Testing a trial state with one node for a particle on the 3-sphere

A particle on the unit 3-sphere has H = −∇² + V with V = −4 cos²θ (ħ²/2m = 1), where θ is the angle from a pole. E₀ < E₁ < … are its levels among functions of θ alone. Here ∇²ψ = ψ″ + 2ψ′ cot θ, with weight sin²θ. With c = cos θ ∈ [−1, 1], V = −4c². The state ψ = 1/6 + c has as many nodes as the eigenfunction of E₁, and mean energy C. Prove or refute the claim E₁ ≤ C.

Bounds are rounded outwards (lower ones down, upper ones up). Gaps and percentages come from the rounded numbers as printed.

The variational principle covers the trial state only if it is orthogonal to the exact lowest state. Here ψ′ = −sin θ. Averaging over the normalized measure, ⟨cⁿ⁺²⟩/⟨cⁿ⟩ = (n + 1)/(n + 4) and odd moments vanish, so ⟨c²⟩ = 1/4 and ⟨c⁴⟩ = 1/8. Then
  norm = ⟨c² + c/3 + 1/36⟩ = 1/4 + 1/36 = 5/18
  kinetic = ⟨−c² + 1⟩ = −1/4 + 1 = 3/4
  potential = ⟨−4c⁴ − 4c³/3 − c²/9⟩ = −1/2 − 1/36 = −19/36
so C = (3/4 − 19/36)/(5/18) = 4/5 = 0.8.

Let ξ = P exp(−∫W dθ) have one node in 0 < θ < π. States that vanish at ξ's node form a subspace of codimension one, on which Barta's argument works on each side, so E₁ ≥ inf U with U = Hξ/ξ = V + div W − W² + (2WP′ − ∇²P)/P and div W = W′ + 2W cot θ. W is chosen to cancel the pole, and primes mean d/dθ. Take P = c and W = (2c/3) sin θ. Then
  2WP′ − ∇²P = 4c³/3 + 5c/3 = (4c²/3 + 5/3)c
  V + div W − W² = 4c⁴/9 − 16c²/9 − 2/3
  U = 4c⁴/9 − 4c²/9 + 1
  U − 8/9 = 4c⁴/9 − 4c²/9 + 1/9 = (4/9)(c² − 1/2)² ≥ 0
so E₁ ≥ 8/9 > 0.888. That exceeds C, so the claim is false.

A second Ritz value is always an upper bound. Take φ = 1 and the orthogonal χ = c. Matrix elements are taken as (g, Hh) = ∫(g′h′ + Vgh). Averaging over the normalized measure, ⟨cⁿ⁺²⟩/⟨cⁿ⟩ = (n + 1)/(n + 4) and odd moments vanish, so ⟨c²⟩ = 1/4 and ⟨c⁴⟩ = 1/8. Then
  (φ, Hφ) = ⟨−4c²⟩ = −1
  (φ, Hχ) = ⟨−4c³⟩ = 0
  (χ, Hχ) = ⟨−4c⁴ − c² + 1⟩ = −1/2 − 1/4 + 1 = 1/4
  ‖χ‖² = ⟨c²⟩ = 1/4
The Ritz values solve (E + 1)(E − 1) = 0, so E₀ ≤ −1 and E₁ ≤ 1.

So 0.888 ≤ E₁ ≤ 1.000, a gap of 5.4% of the spacing E₁ − E₀ (2.06). Numerically (uncertified) E₁ ≈ 0.9170. On the same scale the lower bound misses it by 1.4%, and the upper by 4.0%.